A donor and its image at an impenetrable interface

Let r₁ and r₂ be the distances from z = −2 and z = 2 on the axis. An electron is kept to z > 0, with ψ = 0 on the boundary and H = −½∇² + 0.5/r₁ − 1/r₂ (its own image is neglected), in effective atomic units. Enclose E, the lowest level that is odd in y, in the continuum (y, z) plane.

Bounds are rounded outwards (lower ones down, upper ones up), as are the least and greatest ratios before they are added. Gaps come from the printed numbers.

Removing the wall and the repulsion gives E ≥ −2/9.

With ξ, η = (r₁ ± r₂)/4 and ψ = y f(ξ)g(η), 2r₁r₂(H − ε)ψ/ψ = α(ξ) + β(η), where
  αf = (1 − ξ²)f″ − 3ξf′ − (8εξ² + 2ξ)f,
  βg = (η² − 1)g″ + 3ηg′ + (8εη² − 6η)g.
For positive f and g that vanish at the wall, min α + min β ≥ 0 proves E ≥ ε, and max α + max β ≤ 0 proves E ≤ ε, since (H − ε)ψ/ψ then has one sign (Barta). Write ε = −p²/8. Put t = (ξ − 1)/(ξ + 1) in f and η = 1 − t in g, with derivatives in t from now on. The form f = e^(−pξ)(ξ + 1)^σ u(t), with σ = 1/p − 1.5, keeps α bounded. When a quotient's numerator and denominator are expanded in t^j(1 − t)^(n − j), it is a weighted mean of the ratios of their coefficients.

At p = 0.84:
  441αu = −(441t − 882t² + 441t³)u″ − (661.5 − 2636.76t + 493.5t²)u′ + (745.2396 + 26t)u,
  u = 1,
  α = (745.2396 + 26t)/441,
  with ratios 745.2396/441 ≈ 1.690, 771.2396/441 ≈ 1.749.
  βg = −(2t − t²)g″ − (3 − 3t)g′ − (6.7056 − 7.4112t + 0.7056t²)g, and a finite β needs g″(1) = 0,
  g = (1 − t)(19 − 14t + 8t² − t³ − t⁴ + t⁵) = 19 − 33t + 22t² − 9t³ + 2t⁵ − t⁶,
  β = (−28.4064 + 14.6912t − 25.808t² + 85.8736t³ − 106.3504t⁴ + 34.5888t⁵ + 8.1168t⁶ − 0.7056t⁷)/(19 − 14t + 8t² − t³ − t⁴ + t⁵),
  with ratios −28.4064/19 ≈ −1.495, −184.1536/119 ≈ −1.548, −534.1952/323 ≈ −1.654, −817.0224/494 ≈ −1.654, −721.336/460 ≈ −1.568, −403.4672/261 ≈ −1.546, −138/84 ≈ −1.643, −18/12 ≈ −1.500.
Since 1.68 − 1.66 > 0, E ≥ −0.08820.

At p = 0.8:
  αu = −(t − 2t² + t³)u″ − (1.5 − 5.7t + t²)u′ + (1.415 + 0.0625t)u,
  u = 75 − t,
  α = (861/8 − 2.4275t + 0.9375t²)/(75 − t),
  with ratios (861/8)/75 ≈ 1.4350, 212.8225/149 ≈ 1.4283, 106.135/74 ≈ 1.4343.
  βg = −(2t − t²)g″ − (3 − 3t)g′ − (6.64 − 7.28t + 0.64t²)g,
  g = (1 − t)(25 − 18t + 11t² − 3t³ + t⁵) = 25 − 43t + 29t² − 14t³ + 3t⁴ + t⁵ − t⁶,
  β = (−37 + 11.52t + 15.92t² + 29.52t³ − 93.88t⁴ + 43.28t⁵ + 7.28t⁶ − 0.64t⁷)/(25 − 18t + 11t² − 3t³ + t⁵),
  with ratios −37/25 ≈ −1.4800, −247.48/157 ≈ −1.5763, −691.96/428 ≈ −1.6167, −1013.08/657 ≈ −1.5420, −881.2/613 ≈ −1.4375, −506.24/348 ≈ −1.4547, −180/112 ≈ −1.6071, −24/16 ≈ −1.5000.
Since 1.435 − 1.437 < 0, E ≤ −0.08000.

Polynomials fitted to flatten α and β do better, and are checked exactly. Numerical solutions guide the fits and each ε. The ranges are taken at ε ≈ E, and gaps are relative to the free level's binding 2/9 for charge 1. Degree 2 was dropped as too coarse.
degree | range of α | range of β | lower | upper | relative gap | seconds
3 | 4.0e-5 | 0.99 | −0.102 | −0.064 | 0.17 | 0.1
4 | 6.1e-6 | 0.48 | −0.094 | −0.074 | 0.090 | 0.2
6 | 2.0e-7 | 0.022 | −0.08390 | −0.08310 | 0.0036 | 0.1
8 | 9.3e-9 | 0.0010 | −0.083532 | −0.083495 | 1.7e-4 | 0.2
11 | 1.4e-10 | 8.5e-6 | −0.08351428 | −0.08351397 | 1.4e-6 | 0.2
15 | 8.9e-13 | 1.2e-8 | −0.08351412698 | −0.08351412654 | 2.0e-9 | 0.2
α and β approach the separation constants 1.552 and −1.552 (uncertified).

Varying the nucleus's z:
nucleus's z | lower | upper
1.4 | −0.05069 | −0.05068
1.8 | −0.07211 | −0.07210
2 | −0.08352 | −0.08351
2.8 | −0.12261 | −0.12260